Testing seven moments of three qubits

X, Y, Z are Pauli matrices. Does any state have these means?
  (a) ⟨X₃⟩ = 0.3, ⟨Z₃⟩ = 0, ⟨X₁Z₂⟩ = −0.3, ⟨Y₁Y₂⟩ = 0.3, ⟨Z₁X₂⟩ = 0, ⟨Y₁Y₂X₃⟩ = 0.9, ⟨Z₁X₂X₃⟩ = −0.3
  (b) ⟨X₃⟩ = −0.1, ⟨Z₃⟩ = 0.1, ⟨X₁Z₂⟩ = 0.7, ⟨Y₁Y₂⟩ = −0.2, ⟨Z₁X₂⟩ = −0.1, ⟨Y₁Y₂X₃⟩ = 0.3, ⟨Z₁X₂X₃⟩ = −0.5
  (c) ⟨X₃⟩ = −0.2, ⟨Z₃⟩ = 0.5, ⟨X₁Z₂⟩ = 0.4, ⟨Y₁Y₂⟩ = −0.9, ⟨Z₁X₂⟩ = −0.7, ⟨Y₁Y₂X₃⟩ = 0.3, ⟨Z₁X₂X₃⟩ = 0.5
  (d) ⟨X₃⟩ = 0, ⟨Z₃⟩ = 0.6, ⟨X₁Z₂⟩ = −0.5, ⟨Y₁Y₂⟩ = −0.3, ⟨Z₁X₂⟩ = −0.6, ⟨Y₁Y₂X₃⟩ = 0.3, ⟨Z₁X₂X₃⟩ = 0.1

(a) For A = x₁·X₁ + x₂·iY₁X₂ + x₃·iZ₁Y₂ + x₄·X₁X₃ + x₅·iX₁Y₃ with real x, every state has ⟨A†A⟩ = xᵀMx ≥ 0. Here Mᵢⱼ is the real part of ⟨Oᵢ†Oⱼ⟩, for the operators O in A:
  M₁₁ = 1; M₁₂ = −⟨Z₁X₂⟩; M₁₃ = ⟨Y₁Y₂⟩; M₁₄ = ⟨X₃⟩; M₁₅ = 0
  M₂₂ = 1; M₂₃ = −⟨X₁Z₂⟩; M₂₄ = −⟨Z₁X₂X₃⟩; M₂₅ = 0
  M₃₃ = 1; M₃₄ = ⟨Y₁Y₂X₃⟩; M₃₅ = 0
  M₄₄ = 1; M₄₅ = −⟨Z₃⟩
  M₅₅ = 1
With the given numbers, M = [[1, 0, 0.3, 0.3, 0], [0, 1, 0.3, 0.3, 0], [0.3, 0.3, 1, 0.9, 0], [0.3, 0.3, 0.9, 1, 0], [0, 0, 0, 0, 1]]. No principal 2 × 2 minor is negative. Completing squares,
  10xᵀMx = 10x₅² + (1/10)(10x₁ + 3x₃ + 3x₄)² + (1/10)(10x₂ + 3x₃ + 3x₄)² + (1/205)(41x₃ + 36x₄)² + (77/41)x₄².

No square has a negative coefficient, which proves nothing by itself. But the means are those of 2|↑↑↑⟩ + 2|↑↑↓⟩ + |↑↓↑⟩ − |↑↓↓⟩ − 2|↓↑↑⟩ + |↓↑↓⟩ − |↓↓↑⟩ − 2|↓↓↓⟩ (with Z = 1 on ↑), of squared norm 20.

(b) With the given numbers, M = [[1, 0.1, −0.2, −0.1, 0], [0.1, 1, −0.7, 0.5, 0], [−0.2, −0.7, 1, 0.3, 0], [−0.1, 0.5, 0.3, 1, −0.1], [0, 0, 0, −0.1, 1]]. Completing squares,
  10xᵀMx = (1/10)(−x₄ + 10x₅)² + (1/10)(10x₁ + x₂ − 2x₃ − x₄)² + (1/60)(−17x₂ + 24x₃ + 7x₄)² + (1/732)(61x₂ + 85x₄)² − (541/610)x₄².

The squared forms are independent, so a negative coefficient makes xᵀMx negative for some x, and no state has these means. For example, A = 3iY₁X₂ + 3iZ₁Y₂ − 2X₁X₃ demands 22 − 18⟨X₁Z₂⟩ + 12⟨Z₁X₂X₃⟩ − 12⟨Y₁Y₂X₃⟩ ≥ 0, but 22 − 18·0.7 + 12·(−0.5) − 12·0.3 = −0.2.

(c) With the given numbers, M = [[1, 0.7, −0.9, −0.2, 0], [0.7, 1, −0.4, −0.5, 0], [−0.9, −0.4, 1, 0.3, 0], [−0.2, −0.5, 0.3, 1, −0.5], [0, 0, 0, −0.5, 1]]. Completing squares,
  10xᵀMx = (5/2)(−x₄ + 2x₅)² + (1/10)(10x₁ + 7x₂ − 9x₃ − 2x₄)² + (1/190)(23x₂ + 19x₃ + 12x₄)² + (4/209)(11x₂ − 24x₄)² − (103/22)x₄².

No state has these means: A = 4X₁ − 2iY₁X₂ + 3iZ₁Y₂ − X₁X₃ − iX₁Y₃ demands 31 + 16⟨Z₁X₂⟩ + 24⟨Y₁Y₂⟩ − 8⟨X₃⟩ + 12⟨X₁Z₂⟩ − 4⟨Z₁X₂X₃⟩ − 6⟨Y₁Y₂X₃⟩ − 2⟨Z₃⟩ ≥ 0, but 31 + 16·(−0.7) + 24·(−0.9) − 8·(−0.2) + 12·0.4 − 4·0.5 − 6·0.3 − 2·0.5 = −0.2.

(d) With the given numbers, M = [[1, 0.6, −0.3, 0, 0], [0.6, 1, 0.5, −0.1, 0], [−0.3, 0.5, 1, 0.3, 0], [0, −0.1, 0.3, 1, −0.6], [0, 0, 0, −0.6, 1]]. Completing squares,
  10xᵀMx = (2/5)(−3x₄ + 5x₅)² + (1/10)(10x₁ + 6x₂ − 3x₃)² + (1/160)(32x₂ + 34x₃ − 5x₄)² + (5/96)(6x₃ + 13x₄)² − (307/120)x₄².

No state has these means: A = 3X₁ − 3iY₁X₂ + 3iZ₁Y₂ − 2X₁X₃ − iX₁Y₃ demands 32 + 18⟨Z₁X₂⟩ + 18⟨Y₁Y₂⟩ − 12⟨X₃⟩ + 18⟨X₁Z₂⟩ − 12⟨Z₁X₂X₃⟩ − 12⟨Y₁Y₂X₃⟩ − 4⟨Z₃⟩ ≥ 0, but 32 + 18·(−0.6) + 18·(−0.3) + 18·(−0.5) − 12·0.1 − 12·0.3 − 4·0.6 = −0.4.